Completing the square for H₆⁵⁺ as a flat double fork

Nucleus 1 (charge 1) is at (0,0,0.4); nucleus 2 (charge 1) is at (0,0,−0.4); nuclei 3,4 (charge 1) are at height z = 1.04, 0.4 from the z axis, at azimuths 0° and 180°; nuclei 5,6 (charge 1) are at height z = −1.04, 0.4 from the z axis, at azimuths 0° and 180°. They are held fixed. An electron in ℝ³, at distances r₁, …, r₆ from them, has H = −½Δ − 1/r₁ − … − 1/r₆ in atomic units. We bound its ground energy E from below by an inequality that holds point by point.

Bounds are rounded outwards (lower ones down, upper ones up), and the proved floor on W also leaves a small margin. Gaps, and the percentages of them closed, come from the printed numbers.

For any real vector field F, ‖∇ψ + Fψ‖² ≥ 0 shows that E is at least the infimum of W = V + ½div F − ½|F|², V being H's potential. With unit vectors uᵢ pointing away from the nuclei, div uᵢ = 2/rᵢ. So F = u₁ + u₂ + u₃ + u₄ + u₅ + u₆ cancels V exactly, but reaches |F| = 6 far away and proves only E ≥ −18.

The point group D₂h makes the sites within {1,2} and {3–6} equivalent. The distances are
site | to 1 | to 2 | to 3 | to 4 | to 5 | to 6
1 | 0 | 0.8 | 0.755 | 0.755 | 1.49 | 1.49
3 | 0.755 | 1.49 | 0 | 0.8 | 2.08 | 2.23

Keep those cusps but let F = Σ fᵢuᵢ weaken with tᵢ = rᵢ/(rᵢ + 1). Then V + ½div F = Σ [(fᵢ − Zᵢ)/rᵢ + ½uᵢ·∇fᵢ], Zᵢ being the charges. Tuning the coefficients, and then searching among round ones nearby, gives
f₁ = 1 − 1.5t₁ − t₁² + 2t₁t₂ + t₁(t₃+t₄) + 1.5t₁(t₅+t₆),
f₃ = 1 − 2t₃ − 3.5t₃² + 0.5t₃t₁ + 0.5t₃t₂ + t₃t₄ + t₃t₅ − 0.5t₃t₆,
and the others by symmetry. Far away every t is 1, so Σ fᵢ = 2×5.5 + 4×(−2) = 3 and W = −4.5. At some nearer points, in floating point, with W from the two rounded columns before it:
point | all tᵢ | all fᵢ | V + ½div F | ½F² | W
centroid | 0.29 0.29 0.53 0.53 0.53 0.53 | 1.41 1.41 −0.46 −0.46 −0.46 −0.46 | −4.926 | 0.000 | −4.926
midway 1–3 | 0.27 0.53 0.27 0.40 0.64 0.65 | 1.52 1.44 0.50 0.02 −0.99 −0.93 | −4.473 | 0.283 | −4.756
midway 3–4 | 0.39 0.59 0.29 0.29 0.68 0.68 | 1.74 1.53 0.46 0.46 −1.08 −1.08 | −4.244 | 0.662 | −4.906
midway 1–5 | 0.43 0.18 0.58 0.60 0.43 0.48 | 1.42 1.33 −0.70 −0.76 −0.04 −0.28 | −4.451 | 0.799 | −5.250
midway 3–5 | 0.36 0.36 0.51 0.57 0.51 0.57 | 1.56 1.56 −0.34 −0.59 −0.34 −0.59 | −4.237 | 1.108 | −5.345
At a nucleus W stays finite, but can depend on the direction of approach: −4.63 ± 0.75 at 1 and −4.56 ± 0.41 at 3. The lowest value that a search finds is −5.468, at the distances 0.49, 0.94, 0.90, 0.90, 1.6, 1.6 from the nuclei. Points prove nothing between them, so interval arithmetic covers space, up to symmetry, with about 50000 boxes, and proves W ≥ −5.48 in all of them and beyond. Hence E ≥ −5.48.

W is concave in the coefficients, so tuning them is a convex problem. The proved floors below come from unrounded coefficients, tuned with a penalty on their size and a margin far away to spare boxes; the last column is the optimum without those, on sample points and uncertified. If ten million boxes give no proof, the penalty is raised, and the table counts only the last try. Gaps are measured from the top of −5.2041 ≤ E ≤ −5.2024, which 17 Sturmian shells give in 3.0 s.
terms in fᵢ | coefficients | E ≥ | gap/(−E) | boxes | time | optimum
tᵢ | 2 | −6.46 | 24% | 8000 | 0.6 s | −6.44
up to tᵢ² | 4 | −5.86 | 13% | 10000 | 0.4 s | −5.84
up to tᵢ⁴ | 8 | −5.73 | 10% | 4000000 | 11 s | −5.71
up to tᵢ², tᵢtⱼ | 12 | −5.32 | 2.3% | 1000000 | 11 s | −5.31
up to tᵢ³, tᵢtⱼ | 14 | −5.269 | 1.3% | 3000000 | 24 s | −5.267
up to tᵢ⁴, tᵢtⱼ, tᵢ²tⱼ, tᵢtⱼ² | 32 | −5.238 | 0.68% | 4000000 | 31 s | −5.212

From the optimum −5.84, two more powers of tᵢ close 20% of the gap, and the products tᵢtⱼ instead close 83%. Leaving out one product and its symmetric partners lowers the optimum −5.31 to −5.38 for t₃t₆ (2.23 apart), −5.35 for t₁t₃ (0.755 apart), −5.35 for t₃t₅ (2.08 apart), −5.34 for t₁t₂ (0.8 apart) and −5.34 for t₁t₅ (1.49 apart), but widens the fourth row's optimal gap by under a fifth for t₃t₄ (0.8 apart).